Weighted cluster bounds for the Hubbard model on the two-leg ladder at n = 1

Spin-½ electrons move on an infinite one-dimensional lattice with sites A and B in each cell. Each cell's bonds, with the far end's cell offset in brackets, are of two types:
  α (legs): A–A(1), B–B(1), with t = 1
  β (rungs): A–B, with t = 0.5
Each site has three bonds.

  H = −Σ_bonds t T_ij + Σ_sites (U/2) q_i²,

with T_ij = Σ_σ (c†_iσ c_jσ + h.c.) and q_i = n_i − 1. Here U = 16. There is n = 1 electron per site, and e is the ground-state energy per site. How well do clusters of 2 to 8 sites, and stars, bound e from below?

Bounds are rounded outwards (lower ones down, upper ones up), and levels are rounded down unless marked “about”. Unless stated otherwise, gaps and percentages come from the printed numbers.

Single bonds. Sharing each site's terms equally among its bonds writes H as a sum of two-site operators h.
  α, 2 per cell: h = −T_12 + (8/3)(q_1² + q_2²). Its covalent and even ionic singlets form [[0, −2], [−2, 16/3]]. With N = 0 to 4 electrons the lowest levels are 16/3, 5/3, −2/3, 5/3 and 16/3.
  β, 1 per cell: h = −0.5 T_12 + (8/3)(q_1² + q_2²). Its covalent and even ionic singlets form [[0, −1], [−1, 16/3]]. The levels are 16/3, 13/6, 8/3 − (1/3)√73 ≥ −0.1814, 13/6 and 16/3.
The minima add, so e ≥ [2 × (−0.6667) − 0.1814]/2 = −0.7574.

Stars. Give each site its own terms and half of each of its bonds. Its neighbours then enter through a single orbital 2, with hopping ½√(Σt²).
  Σt² = 2 × 1² + 0.5², so h = −0.75 T_12 + 8 q_1², with lowest levels 8, 4 − 0.25√265 ≥ −0.0698, 4 − 0.5√73 ≥ −0.2721, 4 − 0.25√265 ≥ −0.0698 and 8 for N = 0 to 4.
So e ≥ 2 × (−0.2721)/2 = −0.2721.

Upper bounds come from trial states. Uncorrelated sites, filled at random so as to minimize just the on-site terms, have energy 0. A Hartree–Fock state in a doubled cell (local spins up to 0.49, hardly any net spin) gives e ≤ −0.1396. Matrix-product states of bond dimension 16, 40 and 100 give e ≤ −0.1743, −0.1799 and −0.1808. A gap is the distance from a lower bound to −0.1808, relative to the energy 0.1808 gained over the uncorrelated sites.

Anderson's clusters. Averaging a ground state over the lattice's symmetries keeps its energy and gives equivalent terms equal means. All sites are equivalent. So if a cluster operator h has the same total coefficient, for each type of term, as one cell of H, then 2e = ⟨h⟩, which is at least the lowest level λ of h over all sectors of particle number and Sᶻ. Particle–hole symmetry makes a chemical potential unnecessary. A cluster's means refer to the lowest state of h, or to a mixture if there are several. The table gives the lower bound on e when each total is shared equally, and when the shares are optimized. Sites are named by position, so B1 is site B of cell 1.
row | sites | shape | bonds | largest sector | equal weights | optimized | gap | seconds
(a) | A0 B0 A1 | path | 1α 1β | 9 | −0.6790 | −0.4859 | 169% | <0.1
(b) | A0 B0 A1 B1 | 4-ring | 2α 2β | 36 | −0.4780 | −0.4780 | 164% | <0.1
(c) | A0 A1 B1 A2 | star | 2α 1β | 36 | −0.3768 | −0.2261 | 25% | <0.1
(d) | A0 B0 A1 B1 A2 | 4-ring, one dangling site | 3α 2β | 100 | −0.3426 | −0.2240 | 24% | 0.2
(e) | A0 B0 A1 B1 A2 B2 | two 4-rings | 4α 3β | 400 | −0.2870 | −0.2172 | 20% | 0.2
(f) | A0 B0 A1 B1 A2 B2 A3 | two 4-rings, one dangling site | 5α 3β | 1225 | −0.2726 | −0.2013 | 11% | 3
(g) | A0 B0 A1 B1 A2 B2 A3 B3 | three 4-rings | 6α 4β | 4900 | −0.2638 | −0.1975 | 9.2% | 4
Optimized, (c) with 4 sites beats every equal-weight row. At equal size, optimized (c) beats (b) despite having fewer bonds.

Number the sites as listed, from 1. Row (a) has bonds α 13, β 12. Its optimized weights round to
  h = −2 T_13 − 0.5 T_12 + 12.44 q_1² + 3.56 q_3².
With 0, 1, 2, … electrons the lowest levels are about 16.00, 3.11, −0.970, −0.972, −0.970, 3.11, 16.00. The proved minimum gives e ≥ −0.9718/2 = −0.4859.

Row (d) has bonds α 13 24 35, β 12 34. Its optimized weights round to
  h = −1.02 T_13 − 0.98 T_35 − 0.04 T_12 − 0.46 T_34 + 1.15 q_1² + 14.03 q_3² + 0.82 q_5².
The levels are about 16.00, 1.80, 0.37, −0.438, −0.448, −0.451, −0.448, −0.438, 0.37, 1.80, 16.00. The proved minimum gives e ≥ −0.4507/2 ≥ −0.2254. A separate certificate, not shown, has less rounded coefficients, and its own minimum over all particle numbers gives −0.2240.

Row (e) has bonds α 13 24 35 46, β 12 34 56. Its optimized weights round to
  h = −2(T_13 + T_24 + T_35 + T_46)/4 − 0.04(T_12 + T_56)/2 − 0.46 T_34 + 1.56(q_1² + q_2² + q_5² + q_6²)/4 + 14.44(q_3² + q_4²)/2.
The levels are about 16.00, 8.25, 1.36, 0.79, 0.24, −0.11, −0.434, −0.11, 0.24, 0.79, 1.36, 8.25, 16.00. The proved minimum gives e ≥ −0.4345/2 ≥ −0.2173. A separate certificate with less rounded coefficients gives −0.2172.

Row (g) has bonds α 13 24 35 46 57 68, β 12 34 56 78. In its certificate, h is the sum over rows of the coefficient times the average of the operators.
operators | equal share | mean at equal shares (uncertified) | optimized coefficient, rounded
T_ij on α bonds, total −2:
  T_13, T_24, T_57, T_68 | 2/3 | 0.58 | −1
  T_35, T_46 | 1/3 | 0.32 | −1
T_ij on β bonds, total −0.5:
  T_12, T_78 | 1/2 | 0.07 | −0.02
  T_34, T_56 | 1/2 | 0.07 | −0.48
q_i², total 16:
  q_1², q_2², q_7², q_8² | 1/2 | 0.02 | 0.22
  q_3², q_4², q_5², q_6² | 1/2 | 0.04 | 15.78
The levels are about 16.00, 11.30, 6.93, 3.32, −0.11, −0.19, −0.27, −0.33, −0.395, −0.33, −0.27, −0.19, −0.11, 3.32, 6.93, 11.30, 16.00. The proved minimum gives e ≥ −0.3950/2 = −0.1975. Equal weights let ⟨T_13⟩ exceed ⟨T_35⟩ by 0.26, and the optimum brings both to about 0.37.

Reweighting (g) gains 0.0663, or 80% of its gap at equal weights. By the unrounded bounds of separate runs, reweighting only q_i² gives 19% of that gain and only T_ij gives 11%.

The gap 0.0167 of (g) splits among the terms of H by the difference of their uncertified means:
term | coefficient per site | mean in the bound | in the best trial state | part of the gap
T_ij on α bonds | −1 | 0.37483 | 0.33056 | 0.0443
T_ij on β bonds | −0.25 | 0.08185 | 0.10004 | −0.0045
q_i² | 8 | 0.02473 | 0.02183 | −0.0232
These approximate parts add up to 0.0166.

Result: −0.1975 ≤ e ≤ −0.1808, a gap of 9.2%. The lower bound comes from row (g), as worked above. The best mean-field energy found, −0.1396, is too high by 0.0412 to 0.0579.